Weighted cluster bounds for the extended Hubbard model on the square tube at n = 5/8

Spin-½ electrons move on an infinite one-dimensional lattice with sites A, B, C and D in each cell. Each cell's bonds, with the far end's cell offset in brackets, are of two types:
  α (legs): A–A(1), B–B(1), C–C(1), D–D(1), with t = 1, V = 3
  β (rungs): A–B, A–D, B–C, C–D, with t = 0.5, V = 1.5
Each site has four bonds.

  H = Σ_bonds [−t T_ij + V n_i n_j] + Σ_sites U d_i,

with T_ij = Σ_σ (c†_iσ c_jσ + h.c.), n_i = n_i↑ + n_i↓ and d_i = n_i↑ n_i↓. Here U = 5. There are n = 5/8 electrons per site, or 5/2 per cell, and e is the ground-state energy per site. How well do clusters of 2 to 8 sites bound e from below?

Bounds are rounded outwards (lower ones down, upper ones up), and levels are rounded down unless marked “about”. Unless stated otherwise, gaps and percentages come from the printed numbers.

Single bonds. Sharing each site's terms equally among its bonds writes H − μ Σ n_i, with μ = 3.5, as a sum of two-site operators h.
  α, 4 per cell: h = −T_12 + 3 n_1 n_2 + 1.25(d_1 + d_2) − 0.875(n_1 + n_2). Its covalent and even ionic singlets form [[1.25, −2], [−2, −0.5]]. With N = 0 to 4 electrons the lowest levels are 0, −1.875, 0.375 − 0.125√305 ≥ −1.8081, 3.625 and 11.
  β, 4 per cell: h = −0.5 T_12 + 1.5 n_1 n_2 + 1.25(d_1 + d_2) − 0.875(n_1 + n_2). Its covalent and even ionic singlets form [[−0.25, −1], [−1, −0.5]]. The levels are 0, −1.375, −0.375 − 0.125√65 ≥ −1.3828, 1.125 and 5.
A cell has ⟨Σ n_i⟩ = 2.5, so e ≥ [4 × (−1.875) + 4 × (−1.3828) + 3.5 × 2.5]/4 = −1.0703.

Upper bounds come from trial states. Uncorrelated sites, filled at random so as to minimize just the on-site terms, have energy 225/128. A Hartree–Fock state in a doubled cell (local spins up to 0.37, a net spin of 0.19 per site, densities that differ by up to 1.07 on equivalent sites) gives e ≤ 0.3237. Matrix-product states of bond dimension 16, 40 and 100 give e ≤ 0.3501, 0.3257 and 0.3142, the last with Sᶻ = 1/2 per cell. A gap is the distance from a lower bound to 0.3142, relative to the energy 225/128 − 0.3142 ≈ 1.4436 gained over the uncorrelated sites.

Anderson's clusters. Averaging a ground state over the lattice's symmetries keeps its energy and gives equivalent terms equal means. All sites are equivalent. So if a cluster operator h has the same total coefficient, for each type of term, as one cell of H − μ Σ n_i, then 4e − 2.5μ = ⟨h⟩, which is at least the lowest level λ of h over all sectors of particle number and Sᶻ. Each bound has its own best μ, and a cluster's means refer to a mixture of the lowest states of h with the right density. The table gives the lower bound on e when each total is shared equally, and when the shares are optimized. Sites are named by position, so B1 is site B of cell 1.
row | sites | shape | bonds | largest sector | equal weights | optimized | gap | seconds
(a) | A0 B0 A1 | path | 1α 1β | 9 | −0.8251 | −0.6092 | 64% | <0.1
(b) | A0 B0 A1 B1 | 4-ring | 2α 2β | 36 | −0.3321 | −0.3321 | 45% | <0.1
(c) | A0 A1 B1 A2 | star | 2α 1β | 36 | −0.5278 | −0.2485 | 39% | <0.1
(d) | A0 B0 A1 B1 A2 | 4-ring, one dangling site | 3α 2β | 100 | −0.3687 | −0.0718 | 27% | 0.3
(e) | A0 A1 B1 D1 A2 | star | 2α 2β | 100 | −0.4778 | −0.0924 | 28% | 0.1
(f) | A0 B0 A1 B1 A2 B2 | two 4-rings | 4α 3β | 400 | −0.0872 | 0.0371 | 19% | 0.3
(g) | A0 B0 A1 B1 C1 B2 | 4-ring, two dangling sites | 3α 3β | 400 | −0.4718 | −0.0078 | 22% | 1
(h) | A0 B0 A1 B1 A2 B2 A3 | two 4-rings, one dangling site | 5α 3β | 1225 | −0.1810 | 0.0783 | 16% | 2
(i) | A0 B0 C0 A1 B1 C1 B2 | two 4-rings, one dangling site | 4α 4β | 1225 | −0.2889 | 0.0283 | 20% | 1
(j) | A0 B0 C0 D0 A1 B1 C1 D1 | six 4-rings | 4α 8β | 4900 | −0.2032 | −0.2032 | 36% | 2
(k) | A0 B0 A1 B1 C1 D1 A2 B2 | three 4-rings | 4α 6β | 4900 | −0.1966 | 0.0950 | 15% | 5
With equal weights (d), (e), (g), (h), (i), (j) and (k) each lose to some smaller cluster. Optimized, (d) with 5 sites beats every equal-weight row. At equal size, optimized (c) beats (b) and (k) beats (j) despite having fewer bonds.

Number the sites as listed, from 1. Row (a) has bonds α 13, β 12. Its optimized weights, at μ = 3.15, round to
  h = −4 T_13 − 2 T_12 + 16.63 d_1 − 1.5 d_2 + 4.87 d_3 + 12 n_1 n_3 + 6 n_1 n_2 − 7.4 n_1 − 1.4 n_2 − 3.8 n_3.
With 0, 1, 2, … electrons the lowest levels are about 0.00, −10.308, −10.312, −10.317, −9.26, 20.70, 66.80. The proved minimum gives e ≥ [−10.3167 + 3.15 × 2.5]/4 ≥ −0.6105. A separate certificate, not shown, has less rounded coefficients, and its own minimum over all particle numbers gives −0.6092.

Row (d) has bonds α 13 24 35, β 12 34. Its optimized weights, at μ = 4.27, round to
  h = −1.54 T_13 − 0.64 T_24 − 1.82 T_35 − 0.77 T_12 − 1.23 T_34 + 3.64 d_1 + 1.05 d_2 + 11.52 d_3 + 2.88 d_4 + 0.91 d_5 + 6.43 n_1 n_3 + 1.39 n_2 n_4 + 4.18 n_3 n_5 + 1.22 n_1 n_2 + 4.78 n_3 n_4 − 3.99 n_1 − 0.87 n_2 − 7.66 n_3 − 3.44 n_4 − 1.12 n_5.
The levels are about 0.00, −8.87, −10.959, −10.962, −10.963, −10.963, −10.967, −6.40, −0.76, 22.89, 57.84. The proved minimum gives e ≥ [−10.9670 + 4.27 × 2.5]/4 = −0.0730. A separate certificate with less rounded coefficients gives −0.0718.

Row (f) has bonds α 13 24 35 46, β 12 34 56. Its optimized weights, at μ = 4.15, round to
  h = −4(T_13 + T_24 + T_35 + T_46)/4 − 0.89(T_12 + T_56)/2 − 1.11 T_34 + 6.06(d_1 + d_2 + d_5 + d_6)/4 + 13.94(d_3 + d_4)/2 + 12(n_1 n_3 + n_2 n_4 + n_3 n_5 + n_4 n_6)/4 + 1.6(n_1 n_2 + n_5 n_6)/2 + 4.4 n_3 n_4 − 5.77(n_1 + n_2 + n_5 + n_6)/4 − 10.83(n_3 + n_4)/2.
The levels are about 0.00, −6.92, −9.91, −10.228, −10.226, −9.76, −8.93, −5.03, −1.65, 5.51, 16.85, 35.21, 58.80. The proved minimum gives e ≥ [−10.2276 + 4.15 × 2.5]/4 ≥ 0.0368. A separate certificate with less rounded coefficients gives 0.0371.

Row (k) has bonds α 13 24 37 48, β 12 34 36 45 56 78. In its certificate, at μ = 4.44, h is the sum over rows of the coefficient times the average of the operators.
operators | equal share | mean at equal shares (uncertified) | optimized coefficient, rounded
T_ij on β bonds, total −2:
  T_12, T_78 | 1/3 | 0.24 | −0.64
  T_34 | 1/6 | 0.08 | −0.82
  T_36, T_45 | 1/3 | 0.48 | −0.5
  T_56 | 1/6 | 0.70 | −0.04
d_i, total 20:
  d_1, d_2, d_7, d_8 | 1/2 | 0.02 | 4.73
  d_3, d_4 | 1/4 | 0.10 | 14.68
  d_5, d_6 | 1/4 | 0.01 | 0.59
n_i n_j on β bonds, total 6:
  n_1 n_2, n_7 n_8 | 1/3 | 0.41 | 0.82
  n_3 n_4 | 1/6 | 0.10 | 3.33
  n_3 n_6, n_4 n_5 | 1/3 | 0.18 | 2
  n_5 n_6 | 1/6 | 0.28 | −0.15
n_i, total −17.76:
  n_1, n_2, n_7, n_8 | 1/2 | 0.69 | −5.53
  n_3, n_4 | 1/4 | 0.47 | −11.32
  n_5, n_6 | 1/4 | 0.64 | −0.91
The terms that leave no choice add −4(T_13 + T_24 + T_37 + T_48)/4 + 12(n_1 n_3 + n_2 n_4 + n_3 n_7 + n_4 n_8)/4.
The levels are about 0.00, −6.88, −10.32, −10.722, −10.716, −10.721, −10.719, −10.717, −10.686, −10.21, −9.50, −7.90, −6.42, 1.94, 14.22, 33.19, 56.48. The proved minimum gives e ≥ [−10.7219 + 4.44 × 2.5]/4 ≥ 0.0945. A separate certificate with less rounded coefficients gives 0.0950. Equal weights let ⟨T_56⟩ exceed ⟨T_34⟩ by 0.62, and the optimum brings both to about 0.37.

Reweighting (k) gains 0.2916, or 57% of its gap at equal weights. By the unrounded bounds of separate runs, reweighting only T_ij gives 21% of that gain, only n_i n_j gives 15%, only d_i gives 10% and only n_i gives 8%. Reweighting all but T_ij gives 86%, all but n_i n_j gives 88%, all but d_i gives 43% and all but n_i gives 68%.

The gap 0.2192 of (k) splits among the terms of H by the difference of their uncertified means:
term | coefficient per site | mean in the bound | in the best trial state | part of the gap
T_ij on α bonds | −1 | 0.8147 | 0.4453 | 0.369
T_ij on β bonds | −0.5 | 0.3714 | 0.2432 | 0.064
d_i | 5 | 0.0834 | 0.0948 | 0.057
n_i n_j on α bonds | 3 | 0.1320 | 0.0846 | −0.142
n_i n_j on β bonds | 1.5 | 0.1885 | 0.1022 | −0.129

Result: 0.0950 ≤ e ≤ 0.3142, a gap of 15%. The lower bound comes from the separate certificate for row (k).